Free energy of the Potts lattice gas on the diamond lattice

The infinite diamond lattice has sites A and B in each cell (x,y,z). The bonds are A–B, A–B(−1,0,0), A–B(0,−1,0), A–B(0,0,−1) and their translates, where a bare letter means cell 0. Each site is empty (0, with n = 0) or holds a particle a, b or c (n = 1). sᵢⱼ is 1 for two particles of the same species and otherwise 0. The Boltzmann weight has a factor 3^sᵢⱼ for each bond and (1/4)^nᵢ for each site. Z sums these weights on a box of N sites with free boundaries. Bound p = lim (ln Z)/N, which is −βf per site.

Bounds are rounded outwards (lower ones down, upper ones up), and the gaps between them come from the printed numbers.

Give the states 0, a, b, c independent probabilities (2/27, 8/9, 1/54, 1/54) on every site. By Gibbs–Bogoliubov, p is at least any state's entropy plus its mean log weight, here 0.44523 + 1.58162 ln 3 + (25/27) ln(1/4), so p ≥ 0.8992.

Order the sites by z, then y, then x, then letter, and write the weight as a product of one factor W per site, which depends on that site and on a few earlier ones, its shield. Summing over the last site turns its W into a number R(shield), and so on backwards, so each site multiplies Z by between min R and max R. Moving a positive factor from some sites in one W to their translates in another leaves p unchanged, and can make R more even. Each site is numbered 0, and its shield 1, 2, … is the first k of its list, but always includes those before the semicolon, with which it interacts.
A: B(−1,0,0), B(0,−1,0), B(0,0,−1); B(1,−1,0), B(0,1,−1), B(1,0,−1), B(1,1,−1)
B: A; B(1,−1,0), B(0,1,−1), B(1,0,−1), B(−1,0,0), B(1,1,−1), B(2,−1,0)
Shield states are listed up to permuting the species.

With nothing moved, only the sites that interact with site 0 matter.
A: W = 3^(s₀₁ + s₀₂ + s₀₃) · (1/4)^n₀, so R(000) = 1 + 3×1/4 = 7/4, R(00a) = R(0a0) = R(a00) = 9/4, R(0aa) = R(a0a) = R(aa0) = 15/4, R(0ab) = R(a0b) = R(ab0) = 11/4, R(aaa) = 1 + 27/4 + 2×1/4 = 33/4, R(aab) = R(aba) = R(abb) = 17/4, R(abc) = 13/4.
B: W = 3^s₀₁ · (1/4)^n₀, so R(0) = 1 + 3×1/4 = 7/4, R(a) = 1 + 3/4 + 2×1/4 = 9/4.
Hence 7/4 × 7/4 ≤ e^(2p) ≤ 33/4 × 9/4, and 0.559 ≤ p ≤ 1.461.

At k = 1, move factors from 1 of A to 0 of B; 2 of A to 0 of B; 3 of A to 0 of B and 1 of B to 0 of A.
A: W = 3^(s₀₁ + s₀₂ + s₀₃) · (1/4)^n₀ · (3/4)^(n₁ + n₂ + n₃) · (3/2)^n₀, so R(000) = 17/8, R(00a) = R(0a0) = R(a00) = 69/32, R(0aa) = R(a0a) = R(aa0) = 369/128, R(0ab) = R(a0b) = R(ab0) = 261/128, R(aaa) = 27/64 + 2187/512 + 2×81/512 = 2565/512, R(aab) = R(aba) = R(abb) = 1269/512, R(abc) = 27/64 + 3×243/512 = 945/512.
B: W = 3^s₀₁ · (1/4)^n₀ · (4/3)^(3n₀) · (2/3)^n₁, so R(0) = 1 + 3×16/27 = 25/9, R(a) = 2/3 + 32/27 + 2×32/81 = 214/81.
Hence 945/512 × 214/81 ≤ e^(2p) ≤ 2565/512 × 25/9, and 0.792 ≤ p ≤ 1.317.

At k = 3, move factors from 1 of A to 0 of B; 2 of A to 0 of B; 3 of A to 0 of B; 1 of B to 0 of A; 1,2 of A to 0,2 of B and 2,3 of A to 0,3 of B.
A: W = 3^(s₀₁ + s₀₂ + s₀₃) · (1/4)^n₀ · (3/4)^(n₁ + n₃ + s₁₂ + s₂₃) · (4/5)^n₂ · (3/2)^n₀, so R(000) = 17/8, R(00a) = R(a00) = 69/32, R(0a0) = 23/10, R(0aa) = R(aa0) = 369/160, R(0ab) = R(ab0) = 87/40, R(a0a) = 369/128, R(a0b) = 261/128, R(aaa) = 81/320 + 6561/2560 + 2×243/2560 = 1539/512, R(aab) = R(abb) = 1269/640, R(aba) = 423/160, R(abc) = 9/20 + 3×81/160 = 63/32.
B: W = 3^s₀₁ · (1/4)^n₀ · (4/3)^(2n₀ + s₀₂ + s₀₃) · (5/4)^n₀ · (2/3)^n₁, so R(000) = 8/3, R(00a) = R(0a0) = 77/27, R(0aa) = 251/81, R(0ab) = 82/27, R(a00) = 2/3 + 10/9 + 2×10/27 = 68/27, R(a0a) = R(aa0) = 26/9, R(a0b) = R(ab0) = 214/81, R(aaa) = 2/3 + 160/81 + 2×10/27 = 274/81, R(aab) = R(aba) = 244/81, R(abb) = 682/243, R(abc) = 224/81.
Hence 63/32 × 68/27 ≤ e^(2p) ≤ 1539/512 × 274/81, and 0.800 ≤ p ≤ 1.160.

Next, arbitrary moved factors are optimized for each side separately, the lower one by a local search. The upper bound is then the Markov entropy decomposition, which replaces the entropy per site by that of a site given its shield. Gaps are relative to Δ = p − 0.7586, the gain over uniformly random states, which is 0.203 at the midpoint of the best bounds.
k | shield states | p ≥ | p ≤ | gap/Δ | time
1 | 17 | 0.916 | 1.212 | 146% | 0.2 s
2 | 20 | 0.919 | 1.103 | 91% | 0.1 s
3 | 30 | 0.923 | 1.097 | 86% | 0.2 s
4 | 102 | 0.928 | 1.017 | 44% | 0.3 s
5 | 374 | 0.929 | 1.011 | 40% | 0.7 s
6 | 1,430 | 0.931 | 0.993 | 31% | 4 s
7 | 5,590 | 0.931 | 0.993 | 31% | 45 s

Adding B(1,−1,0) for A and B(1,0,−1) for B at k = 4 divides the gap by 2.0, while adding B(1,1,−1) for A and B(2,−1,0) for B at k = 7 doesn't change it to the digits shown. The Bethe approximation, 0.9360, is not excluded by the bounds. At k = 5, the upper bound is 1.461 with nothing moved, 1.212 with one-site factors, 1.016 with pairs and 1.011 with triples, as with all factors.

The local distribution that attains the k = 7 upper bound has, uncertified, ⟨sᵢⱼ⟩ = 0.565 and ⟨nᵢ⟩ = 0.845, against 0.791 and 0.926 in the product state.